Lower bounds from smaller clusters, for a trion on a neutral donor with hole mass 8 and electron mass 1

Five point charges move in continuous three-dimensional space, with H = Σ pᵢ²/2mᵢ + Σᵢ<ⱼ qᵢqⱼ/rᵢⱼ and ħ = 1. Particles 1 to 5 have charges +1, +1, −1, −1, −1 and masses ∞, 8, 1, 1, 1. E is the bottom of the spectrum. No exclusion principle is imposed, as if identical particles were bosons or all had different internal states. Labels such as 13 name groups of particles. Bound E by splitting H.

Bounds are rounded outwards (lower ones down, upper ones up). Gaps, and percentages of them, come from the printed numbers.

If H is split into pieces, E is at least the sum of their ground energies. An attraction −g/r with kinetic energy νk²/2, where the momentum k is conjugate to the separation, has the ground energy −g²/(2ν). An isolated pair has ν = 1/mᵢ + 1/mⱼ:
attracting pairs | g | ν | energy alone
13, 14, 15 | 1 | 1 | −0.5
23, 24, 25 | 1 | 1.125 | −4/9

Drop the repulsions (12, 34, 35, 45) and divide each particle's kinetic energy equally among its attractions. Rounded down, the pairs get ν₁₃ = ν₁₄ = ν₁₅ = 0.5; ν₂₃ = ν₂₄ = ν₂₅ = 13/24, so E ≥ −½[3 × 1/0.5 + 3 × 1/(13/24)] ≥ −5.7693. Tuning the shares was found to gain under 1%.

Any combination Σcₙpₙ with cⱼ − cᵢ = 1 (and c₁ = 0) is conjugate to the separation of i and j. A semidefinite program picks
k₁₃ = 0.13p₂ + p₃ + 0.05p₄ + 0.05p₅, ν₁₃ = 0.6
k₁₄ = 0.13p₂ + 0.05p₃ + p₄ + 0.05p₅, ν₁₄ = 0.6
k₁₅ = 0.13p₂ + 0.05p₃ + 0.05p₄ + p₅, ν₁₅ = 0.6
k₂₃ = −0.22p₂ + 0.78p₃ − 0.07p₄ − 0.07p₅, ν₂₃ = 0.633
k₂₄ = −0.22p₂ − 0.07p₃ + 0.78p₄ − 0.07p₅, ν₂₄ = 0.633
k₂₅ = −0.22p₂ − 0.07p₃ − 0.07p₄ + 0.78p₅, ν₂₅ = 0.633
To three decimals, Σνk² is 0.122p₂² + 0.994p₃² + 0.994p₄² + 0.994p₅² − 0.007p₂·p₃ − 0.007p₂·p₄ − 0.007p₂·p₅ − 0.009p₃·p₄ − 0.009p₃·p₅ − 0.009p₄·p₅, and twice the kinetic energy is 0.125p₂² + p₃² + p₄² + p₅². Unrounded, the latter minus the former is positive semidefinite. So E ≥ −½[3 × 1/0.6 + 3 × 1/0.633] ≥ −4.8697.

A triple can also keep part of a repulsion. Each takes a positive part of the kinetic form, which fixes its three ν (rounded here, with their shares of the isolated values; the rest of each is spent in triples that lack that pair). Its energy is at least inf (hφ)/φ for its Hamiltonian h and any φ > 0 (Barta). Here log φ is a polynomial of 255 terms in compactified distances, and Bernstein expansions verify the infimum. With optimized shares:
134 (and likewise 135, 145): potential −0.365/r₁₃ − 0.365/r₁₄ + 0.45/r₃₄, with ν₁₃ = 0.2490 (25%), ν₁₄ = 0.2490 (25%), ν₃₄ = 0.4409 (22%). Its pair 13 alone would have −0.2675, and the triple is above −0.26805.
234 (and likewise 235, 245): potential −0.365/r₂₃ − 0.365/r₂₄ + 0.55/r₃₄, with ν₂₃ = 0.2529 (22%), ν₂₄ = 0.2529 (22%), ν₃₄ < 0.0001. Its pair 23 alone would have −0.2634, and the triple is above −0.26387.
123 (and likewise 124, 125): potential −0.27/r₁₃ − 0.27/r₂₃ + (1/3)/r₁₂, with ν₁₃ = 0.2506 (25%), ν₂₃ = 0.2506 (22%), ν₁₂ < 0.0001. Its pair 13 alone would have −0.1455, and the triple is above −0.14681.
So E ≥ −3 × 0.26805 − 3 × 0.26387 − 3 × 0.14681 ≥ −2.0362.

From above, 300 correlated Gaussians give E ≤ −1.1215, in ball arithmetic. Relative to that energy:
pieces | E ≥ | gap | seconds
pairs, equal shares | −5.7693 | 414% | –
pairs, mixed momenta | −4.8697 | 334% | 0.02
triples | −2.0362 | 82% | 55
Thus −2.0362 ≤ E ≤ −1.1215, from the row for triples. Triples close 76% of the gap that pairs leave.

The rest is uncertified. The triples' own trial energies add up to −2.0290, so up to about 0.79% of their gap comes from bounding them, and the rest from the splitting. With the repulsions dropped, the best triples would give about −4.64. In the Gaussian state the repulsion is 0.579 (12) and 1.21 (34, 35, 45), or 48% of the pairs' gap of 3.7482. Each triple's mean in that state exceeds its bound. The last column is the loss, relative to |E|, of the best splitting without that triple and its copies.
triple | mean | excess, over all copies | loss without it
134 (×3) | −0.17252 | 0.28659 | 49%
234 (×3) | −0.11733 | 0.43962 | 49%
123 (×3) | −0.08400 | 0.18843 | 40%

The relaxations' optimal ⟨1/r⟩, beside the Gaussian state's:
pairs | coupling | pairs' optimum | triples' optimum | Gaussians
12 | +1 | dropped | 0.31 | 0.579
13, 14, 15 | −1 | 1.67 | 0.73 | 0.696
23, 24, 25 | −1 | 1.58 | 0.72 | 0.648
34, 35, 45 | +1 | dropped | under 0.003 | 0.402